The one-electron bond of charges 0.75 and 0.75, over all distances

In atomic units and in the continuum, h = −∇²/2 − 0.75/r₁ − 0.75/r₂ has the ground-state energy ε when its centres are fixed R apart. Bound E, the least value of ε + 0.5625/R.

Final and intermediate bounds are rounded outwards (lower ones down, upper ones up), with their coefficients and those of P rounded in the safe direction. The gap comes from the printed bounds.

1. Local energies at a few distances. Put ξ = (r₁ + r₂)/R, η = (r₂ − r₁)/R, x = η² and ψ = (ξ + c)^σ·e^(−pξ)P(x), with σ = (3/2)R/(2p) − 1. Then hψ/ψ + 2p²/R² = (GP/P − f)/(2r₁r₂), where y = 1/(ξ + c),
f = σ[2pc + σ + 1 − 2(p(c² − 1) + cσ)y + (σ − 1)(c² − 1)y²] and GP = (1 − x)(p²P − 2P′ − 4xP″) + 4xP′.
By Barta's inequality, P > 0 and GP ≥ P·max f prove that h is at least −2p²/R². P comes from the power series, and a polynomial is nonnegative on [0, 1] if its coefficients' running sums are.
R = 1.1, p = 0.727: σ = 1.65/1.454 − 1 ≈ 0.13480, and c = 0.93 gives f ≤ 0.3353 − 0.0073y + 0.0158y² ≤ 0.3358 for 0 < y ≤ 1/1.93. P = 1 + 0.096x has GP − 0.3358P = 0.000729 + 0.065972984x − 0.050738784x² ≥ 0. So R²ε ≥ −1.057058.
R = 1.4, p = 0.891: σ = 2.1/1.782 − 1 ≈ 0.17845, and c = 0.92 gives f ≤ 0.5029 − 0.0097y + 0.0226y² ≤ 0.5040 for 0 < y ≤ 1/1.92. P = 1 + 0.1449x has GP − 0.5040P = 0.000081 + 0.1175227569x − 0.1150333569x² ≥ 0. So R²ε ≥ −1.587762.
R = 2, p = 1.19: σ = 3/2.38 − 1 ≈ 0.26050, and c = 0.9 gives f ≤ 0.887 − 0.004y + 0.037y² ≤ 0.896 for 0 < y ≤ 1/1.9. P = 1 + 0.26x + 0.02x² has GP − 0.896P = 0.0001 + 0.039126x + 0.042216x² − 0.028322x³ ≥ 0. So R²ε ≥ −2.8322.
R = 2.8, p = 1.55: σ = 4.2/3.1 − 1 ≈ 0.35484, and c = 0.9 gives f ≤ 1.471 − 0.017y + 0.044y² ≤ 1.475 for 0 < y ≤ 1/1.9. P = 1 + 0.46x + 0.06x² has GP − 1.475P = 0.0075 + 0.06415x + 0.1505x² − 0.14415x³ ≥ 0. So R²ε ≥ −4.805.
R = 4, p = 2.04: σ = 6/4.08 − 1 ≈ 0.47059, and c = 0.9 gives f ≤ 2.421 − 0.033y + 0.048y² ≤ 2.421 for 0 < y ≤ 1/1.9. P = 1 + 0.87x + 0.21x² has GP − 2.421P = 0.0006 + 0.052722x + 0.944934x² − 0.873936x³ ≥ 0. So R²ε ≥ −8.3232.
R = 5.8, p = 2.7: σ = 8.7/5.4 − 1 ≈ 0.61111, and c = 0.897 gives f ≤ 3.945 − 0.025y + 0.047y² ≤ 3.945 for 0 < y ≤ 1/1.897. P = 1 + 1.672x + 0.694x² + 0.134x³ has GP − 3.945P = 0.001 + 0.00684x − 0.00745x² + 1.01697x³ − 0.97686x⁴ ≥ 0. So R²ε ≥ −14.58.

2. Between them. R²ε is concave, since in units of R the operator R²h is linear in R. So it lies above its chords, and for U = ε + 0.5625/R:
R ≤ 0.82: the united atom gives R²ε ≥ −9R²/8, and U ≥ −0.4391.
0.82 to 1.1: R²ε ≥ 0.1239 − 1.0736R, so U ≥ 0.1239/R² − 0.5111/R ≥ −0.4391, with the minimum at R = 0.82.
1.1 to 1.4: R²ε ≥ 0.8889 − 1.7691R, so U ≥ 0.8889/R² − 1.2066/R ≥ −0.4084, with the minimum at R = 1.4.
1.4 to 2: R²ε ≥ 1.3159 − 2.0741R, so U ≥ 1.3159/R² − 1.5116/R ≥ −0.4342, with the minimum at R ≈ 1.74.
2 to 2.8: R²ε ≥ 2.0998 − 2.466R, so U ≥ 2.0998/R² − 1.9035/R ≥ −0.4314, with the minimum at R ≈ 2.21.
2.8 to 4: R²ε ≥ 3.4043 − 2.9319R, so U ≥ 3.4043/R² − 2.3694/R ≥ −0.4123, with the minimum at R ≈ 2.87.
4 to 5.8: R²ε ≥ 5.5808 − 3.476R, so U ≥ 5.5808/R² − 2.9135/R ≥ −0.3796, with the minimum at R = 4.
R ≥ 5.8: ε rises with R (Lieb and Simon), so U ≥ −14.58/5.8² ≥ −0.4335.
The least of these gives E ≥ −0.4391.

3. A trial state at R = 2. Take e^(−1.1ξ)Y with Y = 1 + 0.3η². The volume element is (ξ² − η²)dξ dη. So for charges Z₁ and Z₂ and a decay rate w in ξ, ⟨h⟩ = 2⟨w²(ξ² − 1) + (1 − η²)Y′²/Y² − R(Z₁ + Z₂)ξ − R(Z₁ − Z₂)η⟩/(R²⟨ξ² − η²⟩), with separate averages over ξ and η. The weight e^(−2.2ξ) on ξ > 1 gives ⟨ξ⟩ = 16/11 and ⟨ξ²⟩ = 281/121. Also
Y² = 1 + 0.6η² + 0.09η⁴ and (1 − η²)Y′² = 0.36η² − 0.36η⁴.
The weight Y² has mean 1.218 on |η| < 1, and gives ⟨η²⟩ = 4895/12789 and ⟨(1 − η²)Y′²/Y²⟩ = 8/203. So
⟨h⟩ ≈ 2(1.1²·1.3223 + 0.039409 − 3·1.4545)/(2²(2.3223 − 0.38275)), and ⟨h⟩ ≤ −0.7022. Hence E ≤ −0.7022 + 0.5625/2 ≤ −0.4209.

Result: −0.4391 ≤ E ≤ −0.4209. The gap is 13.0% of the trial state's bond energy, 0.13965. Numerical separation gives −0.4214 (uncertified), 0.0177 above the lower bound and 0.0005 below the upper. Against the separated limit −0.28125, the bond is worth between 0.13965 and 0.15785. The weakest stretches start at R = 0 and 0.82.